A ground-state mean from energy bounds: the transverse-field Ising model on an infinite triangular tube

Each site has a spin ½ with Pauli matrices X, Y, Z, and a string is a product of these. H is the sum of h over all shifts of the site numbers by multiples of 3. Its ground-state energy is e₀ for each copy of h. Enclose ⟨O⟩ in any ground state that those shifts leave unchanged, for
  (a) h = −2Z₁Z₂ − 2Z₁Z₃ − 2Z₁Z₄ − 2Z₂Z₃ − 2Z₂Z₅ − 2Z₃Z₆ − X₁ − X₂ − X₃
    O = X₃
  (b) h = −3Z₁Z₂ − 3Z₁Z₃ − 2Z₁Z₄ − 3Z₂Z₃ − 2Z₂Z₅ − 2Z₃Z₆ − 2X₁ − 2X₂ − 2X₃
    O = X₁ + X₂ + X₃

Bounds are rounded outwards (lower ones down, upper ones up). Percentages come from the rounded numbers as printed.

(a) For an upper bound, take the uniform mixture with Z₁Z₂ = Z₁Z₃ = Z₁Z₄ = 1, repeated every three sites. Only products of the fixed strings have nonzero means, so ⟨Z₂Z₃⟩ = ⟨Z₂Z₅⟩ = ⟨Z₃Z₆⟩ = 1, ⟨X₁⟩ = ⟨X₂⟩ = ⟨X₃⟩ = 0. This gives ⟨h⟩ = −2 − 2 − 2 − 2 − 2 − 2 = −12.

From here on, consider only states that H's shifts leave unchanged, so that a string and its shifts have the same mean. If K = h + λO has ⟨K⟩ ≥ L in every such state, then in a ground state λ⟨O⟩ is at least L minus the trial energy.

For λ = 3/2, K = −2Z₁Z₂ − 2Z₁Z₃ − 2Z₁Z₄ − 2Z₂Z₃ − 2Z₂Z₅ − 2Z₃Z₆ − X₁ − X₂ + (1/2)X₃. On any set of mutually anticommuting strings P, Σ⟨P⟩² ≤ 1, because the operator Σ⟨P⟩P has the mean Σ⟨P⟩² and squares to that same number. These inequalities can be added with weights. The weighted sets
  1 × {Z₁Z₂, X₁}
  1 × {Z₁Z₃, X₁}
  1 × {Z₂Z₃, X₂}
  1 × {Z₁Z₄, X₁}
  1 × {Z₂Z₅, X₂}
  1 × {Z₃Z₆, X₃}
add up to ⟨Z₁Z₂⟩² + ⟨Z₁Z₃⟩² + ⟨Z₁Z₄⟩² + ⟨Z₂Z₃⟩² + ⟨Z₂Z₅⟩² + ⟨Z₃Z₆⟩² + 3⟨X₁⟩² + 2⟨X₂⟩² + ⟨X₃⟩² ≤ 6. By Cauchy–Schwarz, with each squared coupling divided by its coefficient in that sum,
  ⟨K⟩² ≤ 6·(4 + 4 + 4 + 4 + 4 + 4 + 1/3 + 1/2 + (1/4)/1) = 301/2,
so ⟨O⟩ ≥ (−√(301/2) + 12)/(3/2) ≥ −0.179.

For λ = −2, K = −2Z₁Z₂ − 2Z₁Z₃ − 2Z₁Z₄ − 2Z₂Z₃ − 2Z₂Z₅ − 2Z₃Z₆ − X₁ − X₂ − 3X₃. The weighted sets
  1 × {Z₁Z₂, X₁}
  1 × {Z₁Z₂, X₂}
  2 × {Z₁Z₃, X₃}
  2 × {Z₂Z₃, X₃}
  2 × {Z₁Z₄, X₁}
  2 × {Z₂Z₅, X₂}
  2 × {Z₃Z₆, X₃}
add up to 2⟨Z₁Z₂⟩² + 2⟨Z₁Z₃⟩² + 2⟨Z₁Z₄⟩² + 2⟨Z₂Z₃⟩² + 2⟨Z₂Z₅⟩² + 2⟨Z₃Z₆⟩² + 3⟨X₁⟩² + 3⟨X₂⟩² + 6⟨X₃⟩² ≤ 12. By Cauchy–Schwarz,
  ⟨K⟩² ≤ 12·(4/2 + 4/2 + 4/2 + 4/2 + 4/2 + 4/2 + 1/3 + 1/3 + 9/6) = 170,
so ⟨O⟩ ≤ (√170 − 12)/2 ≤ 0.520.

Hence −0.179 ≤ ⟨O⟩ ≤ 0.520, which is 35% of [−1, 1]. Numerically (uncertified, on a ring of 12 sites) ⟨O⟩ ≈ 0.125.

(b) For an upper bound, start from the uniform mixture with Z₁Z₂ = Z₁Z₃ = Z₁Z₄ = 1, repeated every three sites. With c = cos θ and s = sin θ, U = exp(iθG/2) has U†PU = cP + i·sPG if P anticommutes with G. Apply U, with all its repeats, in turn for
  G = Z₁Y₃, c₁ = 40/41, s₁ = −9/41
  G = Z₁Y₂, c₂ = 40/41, s₂ = −9/41
  G = Y₁Z₃, c₃ = 40/41, s₃ = −9/41
Only products of the fixed strings have nonzero means in the starting state, so ⟨Z₁Z₂⟩ = c₂c₃ = 1600/1681, ⟨Z₁Z₃⟩ = c₁c₃ = 1600/1681, ⟨Z₁Z₄⟩ = c₃² = 1600/1681, ⟨Z₂Z₃⟩ = c₁c₂ = 1600/1681, ⟨Z₂Z₅⟩ = c₂² = 1600/1681, ⟨Z₃Z₆⟩ = c₁² = 1600/1681, ⟨X₁⟩ = −c₁s₃ = 360/1681, ⟨X₂⟩ = −s₂ = 9/41, ⟨X₃⟩ = −s₁c₃ = 360/1681. This gives ⟨h⟩ = −3·(1600/1681) − 3·(1600/1681) − 2·(1600/1681) − 3·(1600/1681) − 2·(1600/1681) − 2·(1600/1681) − 2·(360/1681) − 2·(9/41) − 2·(360/1681) ≤ −15.5728.

For λ = 3/2, K = −3Z₁Z₂ − 3Z₁Z₃ − 2Z₁Z₄ − 3Z₂Z₃ − 2Z₂Z₅ − 2Z₃Z₆ − (1/2)X₁ − (1/2)X₂ − (1/2)X₃. The weighted sets
  3 × {Z₁Z₂, X₁}
  3 × {Z₁Z₃, X₃}
  3 × {Z₂Z₃, X₂}
  2 × {Z₁Z₄, X₁}
  2 × {Z₂Z₅, X₂}
  2 × {Z₃Z₆, X₃}
add up to 3⟨Z₁Z₂⟩² + 3⟨Z₁Z₃⟩² + 2⟨Z₁Z₄⟩² + 3⟨Z₂Z₃⟩² + 2⟨Z₂Z₅⟩² + 2⟨Z₃Z₆⟩² + 5⟨X₁⟩² + 5⟨X₂⟩² + 5⟨X₃⟩² ≤ 15. By Cauchy–Schwarz,
  ⟨K⟩² ≤ 15·(9/3 + 9/3 + 4/2 + 9/3 + 4/2 + 4/2 + (1/4)/5 + (1/4)/5 + (1/4)/5) = 909/4,
so ⟨O⟩ ≥ (−√(909/4) + 15.5728)/(3/2) ≥ 0.331.

For λ = −2, K = −3Z₁Z₂ − 3Z₁Z₃ − 2Z₁Z₄ − 3Z₂Z₃ − 2Z₂Z₅ − 2Z₃Z₆ − 4X₁ − 4X₂ − 4X₃. The weighted sets
  3 × {Z₁Z₂, X₁}
  3 × {Z₁Z₃, X₃}
  3 × {Z₂Z₃, X₂}
  2 × {Z₁Z₄, X₁}
  2 × {Z₂Z₅, X₂}
  2 × {Z₃Z₆, X₃}
add up to 3⟨Z₁Z₂⟩² + 3⟨Z₁Z₃⟩² + 2⟨Z₁Z₄⟩² + 3⟨Z₂Z₃⟩² + 2⟨Z₂Z₅⟩² + 2⟨Z₃Z₆⟩² + 5⟨X₁⟩² + 5⟨X₂⟩² + 5⟨X₃⟩² ≤ 15. By Cauchy–Schwarz,
  ⟨K⟩² ≤ 15·(9/3 + 9/3 + 4/2 + 9/3 + 4/2 + 4/2 + 16/5 + 16/5 + 16/5) = 369,
so ⟨O⟩ ≤ (√369 − 15.5728)/2 ≤ 1.819.

Hence 0.331 ≤ ⟨O⟩ ≤ 1.819, which is 25% of [−3, 3]. Numerically ⟨O⟩ ≈ 0.604.